A two-dimensional exciton near a dielectric interface

At the distance d = 0.25 begins a medium with 1/9 times the permittivity, so v = 1/r + 0.8/√(r² + 0.25). In excitonic units the relative motion in the continuum plane has H = −½∇² + V, with V = −v. Enclose E, the second level with angular momentum m = 1.

Bounds are rounded outwards (lower ones down, upper ones up), and coefficients so as to lower each tangent and raise the parabola. Gaps and percentages come from the printed numbers.

On radial functions, with measure r dr, H = −½(d²/dr² + (1/r)d/dr) + 0.5/r² + V. Near 0, v ≈ 1/r + 1.6, and far out v ≈ 1.8/r − 0.1/r³. Since V ≥ −1.8/r, the Coulomb level with one node, n = 5/2, gives E ≥ −1.8²/(2·2.5²) = −162/625. V is convex in 1/r, so it lies above its tangent at r = 3.5, −0.0046 − 1.777/r. Hence E ≥ −0.0046 − 1.777²/(2·2.5²) ≥ −0.2573. V is concave in r², so it lies below the parabola −0.2996 + 0.001233r² that touches at r = 9. Its frequency is ω = √0.002466, so E ≤ −0.2996 + 4ω ≤ −0.1009.

Some values, each from the unrounded v:
r | r·v | V | tangent | parabola
0.2 | 1.30 | −6.49 | −8.89 | −0.300
0.5 | 1.57 | −3.13 | −3.56 | −0.299
1 | 1.72 | −1.72 | −1.78 | −0.298
3 | 1.79 | −0.596 | −0.597 | −0.289
4 | 1.79 | −0.448 | −0.449 | −0.280
5 | 1.80 | −0.359 | −0.360 | −0.269
8 | 1.80 | −0.225 | −0.227 | −0.221
10 | 1.80 | −0.180 | −0.182 | −0.176
30 | 1.80 | −0.0600 | −0.0638 | 0.810

Temple's E ≥ ⟨H⟩ − variance/(ρ − ⟨H⟩) needs a floor ρ under all but two levels of m = 1. The tangent at r = 6.7, with n = 7/2, gives −0.0007 − 1.794²/(2·3.5²) ≥ −0.1321. That is used as ρ.

Lehmann's and Ritz's bounds from r (1 + (α − 2/3)r)exp(−αr), with a geometric sequence of α chosen afresh in each row. The moments (uncertified) are Ritz's, and the variance is that of the mixture with the highest Temple bound. Gaps are relative to the binding at the best upper bound.
functions | first α | ratio | ⟨r⟩ | ⟨v⟩ | variance | lower | upper | gap/binding | seconds, given the α
2 | 0.75 | 1.3 | 5.10 | 0.479 | 0.0012 | −0.254 | −0.242 | 0.049 | 0.01
3 | 0.63 | 1.5 | 5.13 | 0.480 | 4.0e-4 | −0.2460 | −0.2429 | 0.013 | 0.02
4 | 0.7 | 1.3 | 5.30 | 0.470 | 1.4e-5 | −0.24378 | −0.24365 | 5.3e-4 | 0.02
6 | 0.7 | 1.2 | 5.32 | 0.469 | 5.8e-6 | −0.243721 | −0.243669 | 2.1e-4 | 0.03
9 | 0.5 | 1.3 | 5.32 | 0.469 | 1.8e-7 | −0.24367101 | −0.24367003 | 4.0e-6 | 0.03
13 | 0.3 | 1.3 | 5.32 | 0.469 | 2.1e-9 | −0.243670097 | −0.243670077 | 8.2e-8 | 0.04

So −0.243670097 ≤ E ≤ −0.243670077. Half of the variance comes from r < 0.67 with two functions, and from r < 0.61 with 13. Relative to the binding energy, the earlier lower bounds fall short of the best upper one by 6.4% (Coulomb) and 5.6% (tangent).

Some low levels:
m, level | tangent | parabola | lower | upper
0, 1 | −3.443 | −1.336 | −3.20190 | −3.20189
1, 1 | −0.681 | −0.396 | −0.64552 | −0.64551
0, 2 | −0.681 | −0.1791 | −0.56021 | −0.56019
2, 1 | −0.2573 | −0.1791 | −0.25490 | −0.25489
1, 2 | −0.2573 | −0.1009 | −0.24368 | −0.24367
0, 3 | −0.2573 | −0.0646 | −0.22280 | −0.22279
So 2p lies at least 0.0853 below 2s, with which 1/r makes it degenerate. The first two s levels' upper bounds give binding energies in the ratio 5.7, against 9 for 1/r.